Bounds from closed walks for the attractive Hubbard model on the Bernal bilayer of honeycomb lattices at n = 1

Spin-½ electrons move on an infinite two-dimensional lattice with sites A, B, C and D in each cell. Each cell's bonds, with the far end's cell offset in brackets, are of two types:
  α (in the layers): A–B, C–D, B–A(1,0), D–C(1,0), B–A(0,1), D–C(0,1)
  β (between the layers): B–C
Coordination numbers are 3 for A and D, and 4 for B and C.

  H = −Σ_bonds t T_ij + Σ_sites U d_i,

with T_ij = Σ_σ (c†_iσ c_jσ + h.c.), n_i = n_i↑ + n_i↓ and d_i = n_i↑ n_i↓. Here t = 1 and U = −4. There is n = 1 electron per site, and e is the ground-state energy per site. What do closed walks prove about e and ⟨d⟩?

Bounds are rounded outwards (lower ones down, upper ones up). Gaps come from the printed bounds, as does the percentage after “at least”, which is rounded down.

The Langer–Mattis bound. The lattice is bipartite, with A and C on one side and B and D on the other, so averaging over particle–hole conjugation makes every ⟨n_iσ⟩ = ½. Then b_iσ = (2n_i,−σ − 1)c_iσ has {b, b†} = 1 and ⟨{c, b†}⟩ = 0, so c and b obey Pauli's principle as two orbitals would. Since d = (c†b + b†c)/4 + n_σ/2, H is quadratic in them apart from U/4 per site, and a level ε of the hopping matrix gives the block [[ε, −0.5], [−0.5, 0]] for each spin. Filling the negative levels gives
  e ≥ −1 − avg √(ε² + 1),
where avg is the mean over that matrix's spectrum. The Fermi sea in a staggered potential ±Δ, averaged over its sign, has ⟨d_i⟩ = ¼ + m_i², m_i being its staggered shift of ⟨n_i↑⟩. With |U|m² ≥ 2Δm − Δ²/|U|,
  e ≤ −1 + Δ²/4 − avg √(ε² + Δ²).

At wave vector k the levels solve ε⁴ − (7 + 4 cos k₁ + 4 cos k₂ + 4 cos(k₁ − k₂))ε² + 15 + 16 cos k₁ + 16 cos k₂ + 2 cos 2k₁ + 4 cos(k₁ + k₂) + 16 cos(k₁ − k₂) + 2 cos 2k₂ + 4 cos(2k₁ − k₂) + 4 cos(k₁ − 2k₂) + 2 cos(2k₁ − 2k₂) = 0. Let w count the walks of j steps to each site. Then Σw², averaged over the start, is M_2j = avg ε^2j.
  From A (and likewise D), by j:
    1: 1 on B(−1,0), B(0,−1), B. Σw² = 3.
    2: 3 on A; 1 on A(−1,0), C(−1,0), A(−1,1), A(0,−1), C(0,−1), C, A(0,1), A(1,−1), A(1,0). Σw² = 18.
    3: 6 on B(−1,0), B(0,−1), B; 2 on B(−1,−1), D(−1,−1), D(−1,0), B(−1,1), D(0,−1), B(1,−1); 1 on B(−2,0), D(−2,0), B(−2,1), B(0,−2), D(0,−2), D, B(0,1), B(1,−2), B(1,0). Σw² = 141.
    4: 18 on A; 11 on 3 sites; 9 on 6 sites; 4 on 3 sites; 2 on 12 sites; 1 on 6 sites. Σw² = 1275.
    5: 47 on 3 sites; 26 on 3 sites; 24 on 3 sites; 15 on 3 sites; 14 on 6 sites; 6 on 6 sites; 3 on 6 sites; 2 on 9 sites; 1 on 6 sites. Σw² = 12546.
    6: 141 on A; 114 on 3 sites; 85 on 6 sites; 62 on 3 sites; 37 on 6 sites; 30 on 6 sites; 18 on 6 sites; 9 on 6 sites; 6 on 3 sites; 3 on 18 sites; 1 on 6 sites. Σw² = 130071.
  From B (and likewise C), by j:
    1: 1 on A, C, A(0,1), A(1,0). Σw² = 4.
    2: 4 on B; 1 on B(−1,0), D(−1,0), B(−1,1), B(0,−1), D(0,−1), D, B(0,1), B(1,−1), B(1,0). Σw² = 25.
    3: 7 on C; 6 on A, A(0,1), A(1,0); 2 on C(−1,0), A(−1,1), C(−1,1), C(0,−1), C(0,1), A(1,−1), C(1,−1), C(1,0), A(1,1); 1 on A(−1,0), A(−1,2), A(0,−1), A(0,2), A(2,−1), A(2,0). Σw² = 199.
    4: 25 on B; 11 on 9 sites; 4 on 3 sites; 2 on 12 sites; 1 on 6 sites. Σw² = 1816.
    5: 58 on C; 47 on 3 sites; 28 on 6 sites; 24 on 3 sites; 14 on 6 sites; 6 on 6 sites; 3 on 12 sites; 2 on 3 sites; 1 on 6 sites. Σw² = 17941.
    6: 199 on B; 114 on 3 sites; 113 on 6 sites; 62 on 3 sites; 37 on 6 sites; 36 on 6 sites; 21 on 6 sites; 9 on 6 sites; 6 on 3 sites; 3 on 18 sites; 1 on 6 sites. Σw² = 186133.
So M_2 = (2 × 3 + 2 × 4)/4 = 3.5, M_4 = (2 × 18 + 2 × 25)/4 = 21.5, M_6 = (2 × 141 + 2 × 199)/4 = 170, M_8 = (2 × 1275 + 2 × 1816)/4 = 1545.5, M_10 = 15243.5 and M_12 = 158102.

In x = ε², the square root has negative even derivatives and positive odd ones. So Gauss's quadrature overestimates its mean, and Radau's, with an extra node at x = 0, underestimates it.
  One Gauss node, at M_2: e ≥ −1 − √(3.5 + 1) ≥ −3.1214.
  One Radau node, at M_4/M_2 = 43/7 with weight M_2²/M_4 = 49/86, and Δ = 1.4: −1 + 0.49 − (37/86) × 1.4 − (49/86)√(43/7 + 1.96) gives e ≤ −2.7341.
More nodes are zeros of the orthogonal polynomials P_(j+1) = εP_j − a_j P_(j−1), with a_j = 3.5, 37/14, 1062/259, 19460/6549, 158471/49206, ≈2.9995. Numbers marked ≈ are rounded from exact fractions, which the later steps use. An equation with ≈ has rounded coefficients, and the nodes solve the exact one. Each sum is of weight × square root, and its bound is certified from unrounded values.
  Gauss, to M_6: 37x² − 379x + 531 = 0 at 1.67493 and 8.56831; 0.73524 × 1.63552 + 0.26476 × 3.09327 ≈ 2.02147, so e ≥ −3.0215.
  Radau, to M_8, Δ = 1.31: 177x² − 2339x + 5771 = 0 at 3.28282 and 9.93187; 0.24086 × 1.31000 + 0.60756 × 2.23583 + 0.15158 × 3.41291 ≈ 2.19126, so e ≤ −2.7622.
  Gauss, to M_10: 278x³ − 4569x² + 18235x − 12849 = 0 at 0.89400, 4.82394 and 10.71731; 0.48712 × 1.37623 + 0.41270 × 2.41328 + 0.10018 × 3.42306 ≈ 2.00927, so e ≥ −3.0093.
  Radau, to M_12, Δ = 1.29: x³ − 19.435x² + 105.23x − 144.02 ≈ 0 at 2.08591, 6.18394 and 11.16494; 0.16356 × 1.29000 + 0.49802 × 1.93649 + 0.26445 × 2.80144 + 0.07397 × 3.58176 ≈ 2.18119, so e ≤ −2.7651.
Walks of 16 steps give −3.0072 ≤ e ≤ −2.7655, and of 24 or 32 steps give −3.0067 ≤ e ≤ −2.7656, in <0.1 s. By Radau's rule the lower formula is at most −3.0066.

Anderson's bound instead spreads one cell of H − μN over equivalent terms of an operator h on the sites A00 B00 C00 A01 B01 A10, numbered from 1, and takes its lowest level over all particle numbers. Sites are named by position, so B10 is site B of cell (1,0). The best weights, at μ = −2, round to
  h = −3.37(T_12 + T_26)/2 − 2.25 T_24 − 0.38 T_45 − T_23 − 1.82(d_1 + d_6)/2 − 6.18 d_4 − 8.28 d_2 − 0.08 d_3 + 0.36 d_5 + 0.91(n_1 + n_6)/2 + 3.09 n_4 + 4.14 n_2 + 0.04 n_3 − 0.18 n_5.
With 0, 1, 2, … electrons the lowest levels are about 0.00, −1.23, −4.25, −4.485, −4.481, −4.485, −4.481, −4.485, −4.481, −4.485, −4.25, −1.23, 0.00. The proved minimum gives e ≥ [−4.4852 − 2 × 4]/4 = −3.1213. A separate certificate, not shown, has less rounded coefficients, and its own minimum over all particle numbers gives −3.1202.
Below, U varies, and the best bounds' gap is relative to U/2 minus the upper bound.
U | Langer–Mattis | cluster | upper bound | gap
−1 | −1.9510 | −2.1013 | −1.9165 | 2.4%
−2 | −2.2723 | −2.4224 | −2.1694 | 8.8%
−4 | −3.0067 | −3.1202 | −2.7656 | 31%
−8 | −4.6878 | −4.7085 | −4.4209 | 63%
−16 | −8.4033 | −8.3605 | −8.2165 | 67%
The cluster is better at U = −16. At large |U| the two formulas tend to U/2 − 7/|U| and U/2 − 3.5/|U|.

At U = −4, a Hartree–Fock state (densities that differ by up to 1.37 on equivalent sites) improves the upper bound to −2.7676, so at least 0.8% of the gap between the two 32-step bounds lies on the upper side. Thus −3.0067 ≤ e ≤ −2.7676. The lower bound comes from walks of 32 steps, by a separate certificate that is not shown. Since e is concave in U with slope ⟨d⟩, the chord to U = 0 gives ⟨d⟩ ≥ (−1.6745 + 2.7676)/4 ≥ 0.273, and that to U = −16 gives ⟨d⟩ ≤ (−2.7676 + 8.3605)/12 ≤ 0.467. The bound −1.6745 at U = 0 is from the same Gauss rule. Uncertified, the lower formula's slope is 0.390, and the best trial state has 0.351.